10 repelling beads joined by 10 springs

Classical beads a to j move in three dimensions. Each of the springs ab, bc, bi, cd, ce, ef, ej, fg, fh, hi has the energy r²/2, and each of the 45 pairs of beads adds 1/r, r being their distance. Springs can cross. Enclose the lowest energy E₀.

Bounds are rounded outwards (lower ones down, upper ones up), the best c down, and energies in other dimensions up. Gaps come from the printed bounds.

For any w > 0, 1/r ≥ m(w) − wr²/2 with m = (3/2)w^(1/3), and equality at w = 1/r³. Giving each pair a weight w leaves Σ m(w) plus a quadratic form in the positions, with the matrix Ω = L − L(w), where L is the springs' graph Laplacian and L(w) that of the weights. So Ω ⪰ 0 proves E₀ ≥ Σ m(w).

Equal weights. The degrees are 1, 3, 3, 1, 3, 3, 1, 2, 2, 1, and det(λ − L) = λ(λ − 1)(λ³ − 7λ² + 13λ − 5)(λ⁵ − 12λ⁴ + 50λ³ − 86λ² + 57λ − 12). Its lowest nonzero root, 0.4063, must cover the eigenvalue 10w of L(w), so w = 0.04063 and E₀ ≥ 23.20.

Paths. There are 10, 14, 14, 6, 1 pairs at graph distances D = 1, 2, 3, 4, 5. Try w = c/D³. By Cauchy–Schwarz a pair's r² is at most D times the sum of r² along a shortest path, so it loads each spring there by c/D², shared equally among such paths. The loads, divided by c, are
ce: 1 + 4/4 + (13/2)/9 + 4/16 + (1/2)/25 = 2.9922
bc ef: 1 + 4/4 + (11/2)/9 + 3/16 + (1/2)/25 = 2.8186
bi fh: 1 + 3/4 + (7/2)/9 + 2/16 + (1/2)/25 = 2.2839
cd ej: 1 + 2/4 + 4/9 + 2/16 = 2.0694
hi: 1 + 2/4 + (7/2)/9 + 2/16 + (1/2)/25 = 2.0339
ab fg: 1 + 2/4 + 3/9 + 2/16 + 1/25 = 1.9983
Loads up to 1 keep Ω ⪰ 0, so c ≈ 0.3342. The unrounded c gives m ≈ 1.0409, 0.5205, 0.3470, 0.2602, 0.2082 and E₀ ≥ 24.32. Testing Ω directly allows c = 0.4887, for 27.60.

Free weights. E is convex in the Gram matrix of the beads, so its minimum in 9 dimensions is easy to find, and its unrounded distances give the best w, here rounded down.
pairs | D | r | w | m
ab fg | 1 | 1.262 | 0.496 | 1.1874
bc ef | 1 | 1.535 | 0.276 | 0.9766
bi fh | 1 | 1.346 | 0.409 | 1.1134
cd ej | 1 | 1.264 | 0.495 | 1.1866
ce | 1 | 1.589 | 0.249 | 0.9437
hi | 1 | 1.277 | 0.48 | 1.1745
ac eg | 2 | 2.596 | 0.0571 | 0.5776
ai gh | 2 | 2.229 | 0.0902 | 0.6727
bd fj | 2 | 2.393 | 0.0729 | 0.6266
be cf | 2 | 2.705 | 0.0505 | 0.5544
bh fi | 2 | 2.409 | 0.0715 | 0.6226
ci eh | 2 | 2.313 | 0.0808 | 0.6485
cj de | 2 | 2.508 | 0.0633 | 0.5978
ad gj | 3 | 3.032 | 0.0358 | 0.4944
ae cg | 3 | 3.944 | 0.0162 | 0.3795
ah gi | 3 | 3.473 | 0.0238 | 0.4315
bf | 3 | 3.125 | 0.0327 | 0.4797
bj df | 3 | 3.868 | 0.0172 | 0.3872
ch ei | 3 | 2.716 | 0.0498 | 0.5519
di hj | 3 | 3.474 | 0.0238 | 0.4315
dj | 3 | 2.955 | 0.0387 | 0.5074
af bg | 4 | 4.352 | 0.0121 | 0.3444
aj dg | 4 | 5.059 | 0.00772 | 0.2965
dh ij | 4 | 3.980 | 0.0158 | 0.3764
ag | 5 | 5.552 | 0.00584 | 0.2701
Ω has the diagonal 0.255, 1.562, 1.662, 0.23, 1.662, 1.562, 0.255, 0.755, 0.755, 0.23, and exact elimination finds only the positive pivots 0.255, 0.567, 0.990, 0.06, 0.518, 0.991, 0.06, 0.01, 0.0009. So E₀ ≥ 28.290. Weights of 14 digits (0.01 s) give 28.306577, and with the best of 150 descents in 3D,
28.306577 ≤ E₀ ≤ 28.306578.

Relative to the upper bound, the gap is 18% with equal weights, 14% with paths, 2.5% with the best c and under 0.0001% with free weights. The relaxed optimum spans 2 dimensions (numerically), with Σx² = 26.7, 14.8 along its principal axes. In a ground state the form ½ Σ Ω_ij x_i·x_j of the 14-digit weights can't exceed their gap, 1×10⁻⁶. Past its lowest 3, the eigenvalues of that Ω exceed 0.050, so the squared distances from a plane sum to at most 4×10⁻⁵. In 1D the best found is 35.680.